Casimir bounds for Fe₁₂ as a cubane inside an eight-membered ring

All 12 sites are Fe³⁺ (s = 5/2). H = Σ J Sᵢ·Sⱼ over 26 bonds (model values, cm⁻¹):
J = 40 on 1–3, 2–4
J = 30 on 1–5, 2–7, 3–9, 4–11
J = 20 on 1–6, 1–12, 2–6, 2–8, 3–8, 3–10, 4–10, 4–12
J = 10 on 1–2, 1–4, 2–3, 3–4, 5–6, 5–12, 6–7, 7–8, 8–9, 9–10, 10–11, 11–12
Bound E₀, the lowest of its 2.2×10⁹ energies, by splitting H into solvable pieces.

Bounds, including those in the coupled state's steps, are rounded outwards (lower ones down, upper ones up). Gaps, the slack and its shares come from the printed numbers.

If H is a sum of pieces, E₀ is at least the sum of their lowest eigenvalues. S(A) sums the spins on the sites A, so S(A)² = Σ s(s+1) + 2Σ Sᵢ·Sⱼ. Two such spins of sizes a and b, coupled to c (written a ⊗ b → c), have S(A)·S(B) = [c(c+1) − a(a+1) − b(b+1)]/2. Images are under the 8 symmetries generated by (2 4)(6 12)(7 11)(8 10) and (1 2)(3 4)(5 7)(8 12)(9 11).

Minimizing each bond, E₀ ≥ −12×10×(5/2)×(5/2 + 1) − 2×40×(5/2)×(5/2 + 1) − 4×30×(5/2)×(5/2 + 1) − 8×20×(5/2)×(5/2 + 1) = −4200. That would need S₁·S(2…6,12) = −6×8.75 = −52.5, below its minimum −40.

A star is a site with some of its neighbours. A linear program shares the couplings among stars:
  5 S₁·S(2…6,12) ≥ −5×(5/2)×(15 + 1) = −200; likewise S₂·S(1,3,4,6,7,8), S₃·S(1,2,4,8,9,10) and S₄·S(1,2,3,10,11,12)
  15 S₁·S(3,5,6,12) ≥ −15×(5/2)×(10 + 1) = −412.5; likewise S₂·S(4,6,7,8), S₃·S(1,8,9,10) and S₄·S(2,10,11,12)
  10 S₅·S(1,6,12) ≥ −10×(5/2)×(15/2 + 1) = −212.5; likewise S₇·S(2,6,8), S₉·S(3,8,10) and S₁₁·S(4,10,12)
Pairs in several pieces get their full J: 2×5 = 10 on 1–2; 2×15 + 2×5 = 40 on 1–3; 15 + 10 + 5 = 30 on 1–5; 15 + 5 = 20 on 1–6 (and pairs equivalent by symmetry). So E₀ ≥ −4×200 − 4×412.5 − 4×212.5 = −3300. No weights do better: ⟨Sᵢ·Sⱼ⟩ = −6.25 on 1–2, 1–3, 1–6, 5–6; −8.75 on 1–5 (and images) obeys all such inequalities at this energy. But it makes S(1,2,3,4)² = 35 + 2×(−6×6.25) = −40, below its minimum 0.

Adding triangles and tetrahedra:
  10 S₁·S(3,5,6,12) ≥ −10×(5/2)×(10 + 1) = −275; likewise S₂·S(4,6,7,8), S₃·S(1,8,9,10) and S₄·S(2,10,11,12)
  5 S(1,2,3,4)² ≥ 0
  5 S(1,5,6)² ≥ 5×(1/2)×(3/2) = 3.75 [8 images]
  10 S₁·S₃ ≥ −10×(5/2)×(5/2 + 1) = −87.5; likewise S₂·S₄
Pairs in several pieces get their full J: 4×10 = 40 on 1–3; 3×10 = 30 on 1–5; 2×10 = 20 on 1–6 (and pairs equivalent by symmetry). Subtract the squares' s(s+1) terms, 140×8.75 = 1225. So E₀ ≥ −4×275 + 8×3.75 − 2×87.5 − 1225 = −2470. Bicliques such as S(1,2)·S(3,4,6) gain nothing.

S(A)², S(B)² and S(A)·S(B) commute, so mixed pieces are solvable too, bonded or not:
  3.1 S₁·S(2…6,12) + 0.5 S(2…6,12)² is least at 5/2 ⊗ 7 → 9/2: 3.1×(−20) + 0.5×56 = −34 [4 images]
  −1.3 S₁·S(2,7,8,9,10) + 0.3 S(2,7,8,9,10)² is least at 5/2 ⊗ 9/2 → 7: −1.3×11.25 + 0.3×24.75 = −7.2 [8 images]
  −0.6 S(1,5,6)·S(3,7,8) + 0.45 S(1,5,6)² + 0.15 S(3,7,8)² is least at 1/2 ⊗ 1/2 → 1: −0.6×0.25 + 0.45×0.75 + 0.15×0.75 = 0.3 [8 images]
  6.1 S₁·S(3,5,6,12) + 0.9 S(3,5,6,12)² is least at 5/2 ⊗ 8 → 11/2: 6.1×(−22.5) + 0.9×72 = −72.45 [4 images]
  −1.7 S₆·S(1,3,4,12) + 0.55 S(1,3,4,12)² is least at 5/2 ⊗ 3 → 11/2: −1.7×7.5 + 0.55×12 = −6.15 [8 images]
  4.4 S₁·S(3,5,6) + 0.85 S(3,5,6)² is least at 5/2 ⊗ 11/2 → 3: 4.4×(−16.25) + 0.85×35.75 = −41.1125 [8 images]
  3.1 S(1,5)·S(6,12) + 4.5 S(1,5)² + 0.3 S(6,12)² is least at 2 ⊗ 5 → 3: 3.1×(−12) + 4.5×6 + 0.3×30 = −1.2 [4 images]
  −2.4 S₁·S₉ ≥ −2.4×(5/2)×(5/2) = −15; likewise S₂·S₁₁, S₃·S₅ and S₄·S₇
Pairs in several pieces get their full J: 2×3.1 + 4×1.1 + 2×1 − 2×1.3 = 10 on 1–2; 2×6.1 + 4×4.4 + 2×3.1 + 4×1.1 + 2×1 − 4×0.6 = 40 on 1–3; 9 + 6.1 + 2×4.4 + 3.1 + 2×0.9 + 2×0.6 = 30 on 1–5; 6.1 + 4.4 + 2×3.1 + 2×1.1 + 1 + 0.9 + 0.6 + 0.3 − 1.7 = 20 on 1–6; 1 + 0.6 + 0.3 − 0.6 − 1.3 = 0 on 1–7; 1.8 + 1.7 + 1.1 + 2×1 + 0.6 − 2×0.6 − 2×1.3 − 2×1.7 = 0 on 1–8; 1.8 + 2×1.7 + 1 − 2×0.6 − 2×1.3 − 2.4 = 0 on 1–9; 3.1 + 1.8 + 1.7 + 1 + 0.9 + 3×0.6 + 0.3 − 0.6 = 10 on 5–6; 2×0.6 − 2×0.6 = 0 on 5–7; 0.6 − 0.6 = 0 on 5–8; 1.8 + 1 + 3×0.6 − 2×0.6 − 2×1.7 = 0 on 6–8 (and pairs equivalent by symmetry). Subtract the squares' s(s+1) terms, 129.2×8.75 = 1130.5. So E₀ ≥ −4×34 − 8×7.2 + 8×0.3 − 4×72.45 − 8×6.15 − 8×41.1125 − 4×1.2 − 4×15 − 1130.5 = −2054.4.

Any state's mean energy bounds E₀ from above. A collinear state with 3…7 down frustrates 1–2, 1–12, 2–8, 3–4, 5–6, 6–7, 8–9, 9–10, 10–11, 11–12 and gives −2×250 − 4×187.5 − 6×125 − 4×62.5 + 8×62.5 + 2×125 = −1500. In a coupled state Sᵢ acts as gᵢS(A) (projection theorem), with g = 1 at first. Joining A to B adds the energy K times the product S(A)·S(B), where K = Σ J gᵢgⱼ over the bonds between them:
  Align S(1,9) to 5: g = 1/2.
  Align S(3,5,6) to 15/2: g = 1/3, inner bonds 10×6.25 = 62.5.
  Align S(4,7) to 5: g = 1/2.
  Align S(10,12) to 5: g = 1/2.
  S(1,9) with S(3,5,6), 5 ⊗ 15/2 → 5/2: product (8.75 − 30 − 63.75)/2 = −42.5, K = 40×(1/3)×(1/2) + 2×30×(1/3)×(1/2) + 20×(1/3)×(1/2) = 20, energy −850; g scales by (30 − 42.5)/8.75 = −10/7 and 17/7.
  S(1,3,5,6,9) with S₈, 5/2 ⊗ 5/2 → 3: product (12 − 8.75 − 8.75)/2 = −2.75, K = 20×(17/21) + 10×(−5/7) = 190/21, energy −1045/42; g scales by 1/2 and 1/2.
  S(1,3,5,6,8,9) with S(4,7), 3 ⊗ 5 → 8: product (72 − 12 − 30)/2 = 15, K = 10×(−5/14)×(1/2) + 2×10×(17/42)×(1/2) + 10×(1/2)×(1/2) = 100/21, energy 500/7; g scales by (12 + 15)/72 = 3/8 and 5/8.
  S(1,3…9) with S₂, 8 ⊗ 5/2 → 11/2: product (35.75 − 72 − 8.75)/2 = −22.5, K = 10×(−15/112) + 10×(17/112) + 40×(5/16) + 20×(17/112) + 30×(5/16) + 20×(3/16) = 1615/56, energy < −648.88; g scales by (72 − 22.5)/35.75 = 18/13 and −5/13.
  S(1…9) with S₁₁, 11/2 ⊗ 5/2 → 4: product (20 − 35.75 − 8.75)/2 = −12.25, K = 30×(45/104) = 675/52, energy < −159.01; g scales by (35.75 − 12.25)/20 = 47/40 and −7/40.
  S(1…9,11) with S(10,12), 4 ⊗ 5 → 1: product (2 − 20 − 30)/2 = −24, K > 8.8540, energy < −212.49.
So E₀ ≤ 62.5 − 850 − 1045/42 + 500/7 − 648.88 − 159.01 − 212.49 < −1761.3, with S = 1.

method | certified E₀ | relative gap to −1859.1
26 bonds | ≥ −4200.0 | 126%
+ 288 stars | ≥ −3300.0 | 78%
+ 17 triangles and tetrahedra | ≥ −2470.0 | 33%
+ 27 bicliques | ≥ −2470.0 | 33%
48 pieces as above | ≥ −2054.4 | 11%
best mixed pieces found on pairs, ≤ 6 connected sites, stars or bicliques (0.1 s) | ≥ −2043.3 | 9.9%
SDP, ⟨O†O⟩ ≥ 0 for O linear in the spins (13 moments, <0.1 s) | ≥ −2278.3 | 23%
SDP, O quadratic (330 moments, 0.5 s) | ≥ −1899.8 | 2.2%
collinear | ≤ −1500.0 | 19%
coupled | ≤ −1761.3 | 5.3%
matrix-product state (80 multiplets kept, S = 0, 7 s) | ≤ −1859.1 | 0

Uncertified ⟨Sᵢ·Sⱼ⟩, averaged over images, in the matrix-product state (coupled state in brackets): −0.001 (−0.01) on 1–2, −6.76 (−7.06) on 1–3, −6.03 (−6.62) on 1–5, −4.12 (−3.69) on 1–6, 0.80 (2.36) on 5–6. The last split's slack, −1859.1 + 2054.4 = 195.3, divides among its pieces by how far their means in that state (from unrounded correlations) exceed their minima:
piece | mean | minimum | share with images
3.1 S(1,5)·S(6,12) + 4.5 S(1,5)² + 0.3 S(6,12)² | 10.3 | −1.2 | 24%
−1.7 S₆·S(1,3,4,12) + 0.55 S(1,3,4,12)² | −1.0 | −6.15 | 21%
4.4 S₁·S(3,5,6) + 0.85 S(3,5,6)² | −36.2 | −41.1125 | 20%
−0.6 S(1,5,6)·S(3,7,8) + 0.45 S(1,5,6)² + 0.15 S(3,7,8)² | 3.7 | 0.3 | 14%
6.1 S₁·S(3,5,6,12) + 0.9 S(3,5,6,12)² | −69.1 | −72.45 | 7%
3.1 S₁·S(2…6,12) + 0.5 S(2…6,12)² | −31.6 | −34 | 5%
−2.4 S₁·S₉ | −12.7 | −15 | 5%
−1.3 S₁·S(2,7,8,9,10) + 0.3 S(2,7,8,9,10)² | −6.1 | −7.2 | 5%
Rounding makes the shares total 101%.